Ground-state energy in 9 dimensions of matter with the Yukawa repulsion exp(−4r)/r

Identical classical particles lie in 9 dimensions at mean density 1, with the pair energy v(r) = exp(−4r)/r. Bound e₀, the infimum of the energy per particle e over all periodic configurations, with any cell and any number of particles in it.

Bounds are rounded outwards (lower ones down, upper ones up). Gaps come from the printed bounds.

The potential is a mixture of Gaussians, v = ∫ exp(−τr²) dμ with dμ = exp(−4/τ) dτ/√(πτ). Each is positive and has a positive transform, so it contributes at least the larger of 0 and [(π/τ)^(9/2) − 1]/2. So split v at τ = π into the narrow part s and the wide part w, with ŵ(k) = ∫₀^π (π/τ)^(9/2) exp(−π²k²/τ) dμ. Poisson summation gives
e = b + ½ Σ n s(r) + ½ Σ m ŵ(k),
where n is the mean number of partners at distance r, m ≥ 0 is the Bragg intensity at |k| > 0 (1 for each reciprocal vector of a lattice), and transforms use exp(−2πik·x). Both sums are nonnegative, as in Onsager's argument, so e₀ ≥ b = [ŵ(0) − w(0)]/2 ≈ (2.1906276 − 0.1176853)/2, which rounds down to 1.0364711.

The lowest six of 8 crystals, with both sums taken over all shells and their tails bounded:
crystal | first two r (n) | ½ Σ n s | first two k (m) | ½ Σ m ŵ | e, at most
D₉⁺ | 1.414 (144), 1.5 (256) | 0.011366 | 1.414 (144), 1.5 (256) | 0.013010 | 1.060848
A₉⁺⁵ | 1.331 (90), 1.488 (90) | 0.0133216 | 1.344 (90), 1.503 (252) | 0.0151522 | 1.064945
A₉⁺² | 1.344 (90), 1.503 (252) | 0.0131239 | 1.331 (90), 1.488 (90) | 0.0154186 | 1.065014
D₉* | 1.08 (18), 1.527 (144) | 0.024610 | 1.309 (144), 1.852 (2034) | 0.022907 | 1.083989
D₉ | 1.309 (144), 1.852 (2034) | 0.0195418 | 1.08 (18), 1.527 (144) | 0.0300077 | 1.086021
A₉* | 1.078 (20), 1.438 (90) | 0.027797 | 1.244 (90), 1.76 (1260) | 0.027786 | 1.092055

The sums can't both be small. For any radial Schwartz function g, Σ n g(r) − Σ m ĝ(k) = ĝ(0) − g(0), so g ≤ s and ĝ ≥ −ŵ give Cohn and Kumar's bound e₀ ≥ b + [ĝ(0) − g(0)]/2. One shell, the same in r and k, satisfies this identity for every cubic in x = πr² times e⁻ˣ if 8x² − 78x + 143 = 0 and n = m = eˣ/((4/9)x − 1). The larger root is x = 7.302, so r = 1.5246 and n = 660.6. A cubic can thus gain at most (660.6/2)(2.801×10⁻⁵ + 3.171×10⁻⁵), which rounds up to 0.0198. With x = πr² and y = πk², the transform takes x, x², x³ times e⁻ˣ to 4.5 − y, 24.75 − 11y + y², 160.875 − 107.25y + 19.5y² − y³ times e⁻ʸ. So
g = (−0.0234 + 0.000372x + 0.00437x² − 0.00044x³) e⁻ˣ has
ĝ = (0.0156465 − 0.001252y − 0.00421y² + 0.00044y³) e⁻ʸ.
Interval arithmetic proves both inequalities for this pair, which gains 0.01952325: e₀ ≥ 1.0559.

Optimized polynomials, verified in the same way. Gaps are relative to the correlation energy, 0.08066, by which the upper bound undercuts the 1.14151 of uncorrelated particles. The shells (uncertified) are the first with a weight over 0.001 in the relaxed optimum, the cheapest n, m ≥ 0 that obey Poisson's formula to that degree. No configuration need have them.
degree | r (n) | k (m) | lower bound | gap | seconds
3 | 1.525 (661) | 1.525 (661) | 1.05619 | 5.8% | 0.08
7 | 1.474 (437), 2.114 (7732) | 1.474 (437), 2.114 (7732) | 1.05935 | 1.9% | 0.1
11 | 1.464 (402), 2.053 (5143) | 1.464 (402), 2.053 (5143) | 1.059962 | 1.1% | 0.1
19 | 1.461 (391), 2.032 (4417) | 1.461 (391), 2.032 (4417) | 1.060142 | 0.88% | 0.2
31 | 1.46 (390), 2.03 (4348) | 1.46 (390), 2.03 (4348) | 1.060157 | 0.86% | 0.3
So 1.060157 ≤ e₀ ≤ 1.060848.

On the D₉⁺ crystal, the slack n (s − g)/2 or m (ŵ + ĝ)/2 of the last g is shared as 27.8% at r = 1.414, 17.3% at r = 1.5, 1.7% at r = 2, 29.6% at k = 1.414, 18.2% at k = 1.5, 1.8% at k = 2 and 3.6% farther out.

With the g of degree 31, Σ n (s − g) is at most twice the gap of 0.000691 in any configuration at least as good as the best crystal here. For r ≤ 1.15, s − g ≥ 0.00073, so a particle averages at most 1.9 partners there, where an ideal gas has 12.